Local energies of the spin-(½, 1) XXZ chain with single-ion anisotropy

Each cell n ∈ ℤ has spins aₙ and bₙ of lengths ½ and 1 (ħ = 1), and

H = Σₙ [aˣₙbˣₙ + aʸₙbʸₙ + bˣₙaˣₙ₊₁ + bʸₙaʸₙ₊₁ + 0.5 [aᶻₙbᶻₙ + bᶻₙaᶻₙ₊₁ + (bᶻₙ)²]].

Bound the ground-state energy per cell, e, by Barta's inequality with Jastrow functions.

Bounds are rounded outwards (lower ones down, upper ones and ⟨H⟩ up), but values after ≈ are rounded to the nearest. Gaps come from the printed bounds.

Turning every aₙ by π about z leaves no positive off-diagonal element. The ground state is then nonnegative, so for any ψ > 0, e is an average of the local energy Hψ/ψ per cell over configurations, and at least its minimum. For spins of length s and z component m, put ψ = φ Π √binomial(2s, s + m). A step from m to m ± 1 then contributes s ∓ m in place of a square root. A pattern lists the sites in the order a₁, b₁, a₂, … and repeats. In patterns, +, 0 and − are m = 1, 0 and −1.

For φ = 1 the local energy is 1 on ↑+, −1 on ↑0, −2 on ↑−, 0 on ↑+↑0 and −1.5 on ↑0↑−, and a search of all patterns finds nothing lower than −2.

For φ = Πₙ u^((bᶻₙ)²), lowering aᶻₙ and raising bᶻₙ multiplies φ by u^(2bᶻₙ + 1); lowering bᶻₙ and raising aᶻₙ₊₁, by u^(−2bᶻₙ + 1) (with the values before the move).

pattern | local energy | at u = 7/5
↑+ | 1 | 1.0000
↑0 | −u | −1.4000
↑− | −2u⁻¹ | −1.4286
↑+↑0 | 0.5 − 0.5u | −0.2000
↑0↑− | −u⁻¹ − 0.5u | −1.4143

Each piece of the local energy depends on at most two consecutive spins, so a configuration is a path through overlapping words, and the lowest is a cycle. The table shows a few, including the lowest from a search of them all, the pattern ↑−, so e ≥ −10/7 ≈ −1.4286.

For φ = Πₙ u^(2 (aᶻₙbᶻₙ + bᶻₙaᶻₙ₊₁)) v^((bᶻₙ)²), lowering aᶻₙ and raising bᶻₙ multiplies φ by u^(−2bᶻₙ₋₁ − 2bᶻₙ + 2aᶻₙ₊₁ − 1) v^(2bᶻₙ + 1); lowering bᶻₙ and raising aᶻₙ₊₁, by u^(−2aᶻₙ + 2bᶻₙ + 2bᶻₙ₊₁ − 1) v^(−2bᶻₙ + 1).

pattern | local energy | at u = 5/6, v = 6/7
↑+ | 1 | 1.0000
↑0 | −v | −0.8571
↑− | −2u⁴v⁻¹ | −1.1253
↑+↑0 | 0.5 − 0.5u⁻²v | −0.1171
↑+↓− | 0.5 − u⁻²v⁻¹ | −1.1800
↑0↓0 | −u⁻²v | −1.2343
↑0↓+↓0↑− | −0.5v − u²v⁻¹ | −1.2388

With words of four spins, the search finds no cycle below the pattern ↑0↓+↓0↑−, so e ≥ −1873/1512 ≈ −1.2388.

For φ = Πₙ u^(2 (aᶻₙbᶻₙ + bᶻₙaᶻₙ₊₁)) v^(2 aᶻₙaᶻₙ₊₁) w^((bᶻₙ)²) t^(bᶻₙbᶻₙ₊₁), lowering aᶻₙ and raising bᶻₙ multiplies φ by u^(−2bᶻₙ₋₁ − 2bᶻₙ + 2aᶻₙ₊₁ − 1) v^(−2aᶻₙ₋₁ − 2aᶻₙ₊₁) w^(2bᶻₙ + 1) t^(bᶻₙ₋₁ + bᶻₙ₊₁); lowering bᶻₙ and raising aᶻₙ₊₁, by u^(−2aᶻₙ + 2bᶻₙ + 2bᶻₙ₊₁ − 1) v^(2aᶻₙ + 2aᶻₙ₊₂) w^(−2bᶻₙ + 1) t^(−bᶻₙ₋₁ − bᶻₙ₊₁).

pattern | local energy | at u = 19/24, v = 19/21, w = 8/9, t = 17/16
↑+ | 1 | 1.0000
↑0 | −v⁻²w | −1.0859
↑− | −2u⁴v⁻²w⁻¹t⁻² | −0.9564
↑+↑0 | 0.5 − 0.5u⁻²v⁻²wt² | −0.4780
↑+↓− | 0.5 − u⁻²v²w⁻¹t² | −1.1588
↑0↑− | −u²v⁻²w⁻¹ − 0.5u²v⁻²wt⁻² | −1.1628
↑0↓0 | −u⁻²v²w | −1.1610
↑0↓+↓0 | −(1/3)(u⁻²v²wt + wt⁻¹) − (2/3)u²w⁻¹ | −1.1601
↑0↑0↓+↓0 | −0.25(u⁻²wt + wt⁻¹ + w) − 0.5u²w⁻¹ | −1.1606

With words of six spins, the search finds no cycle below the pattern ↑0↑−, so e ≥ −1.1628.

A matrix-product state of bond dimension 32 gives e ≤ −1.068. Each row below optimizes one factor for every product of z components of its type and of even degree. Distances count places in the order above. The factors printed above were simplified, so a row of the same type can do better. A gap is the distance to −1.068 as a fraction of that bound's depth below the infinite-temperature energy of 1/3.

products | factors | e ≥ | gap | some lowest patterns | ⟨H⟩ in ψ | time
one site | 1 | −1.415 | 25% | ↑−, ↓+, ↓0 | −0.609 | 0.01 s
pairs, distance ≤ 1 | 3 | −1.233 | 12% | ↑+↓−, ↑0↓0, ↑−↓+ | −0.963 | 0.02 s
pairs, distance ≤ 2 | 5 | −1.162 | 6.7% | ↑+↓−, ↑0↓0, ↑−↓+ | −0.965 | 0.02 s
pairs, distance ≤ 3 | 7 | −1.122 | 3.9% | ↑0↓0, ↑0↑0↓0↓0, ↑0↓+↓0↑− | −1.028 | 0.05 s
pairs, distance ≤ 4 | 9 | −1.108 | 2.9% | ↑0↓0, ↑+↓−↑−, ↑−↓+↓+ | −1.039 | 0.2 s
degree ≤ 4, distance ≤ 2 | 9 | −1.162 | 6.7% | ↑+↓−, ↑0↓0, ↑−↓+ | −0.909 | 0.08 s
degree ≤ 4, distance ≤ 3 | 19 | −1.118 | 3.6% | ↑0↓0, ↑+↑+↓−↓−, ↑+↑−↓−↓+ | −1.033 | 0.4 s

So local energies and that state give −1.108 ≤ e ≤ −1.068. The lower bound comes from the optimized factors of the row “pairs, distance ≤ 4”, by a separate certificate that is not printed. For comparison, locally translation-invariant density matrices on seven spins give e ≥ −1.091 (2 s), a gap of 0.023, which is 1.7 times narrower than the 0.040 of local energies. Altogether, with those density matrices, −1.091 ≤ e ≤ −1.068.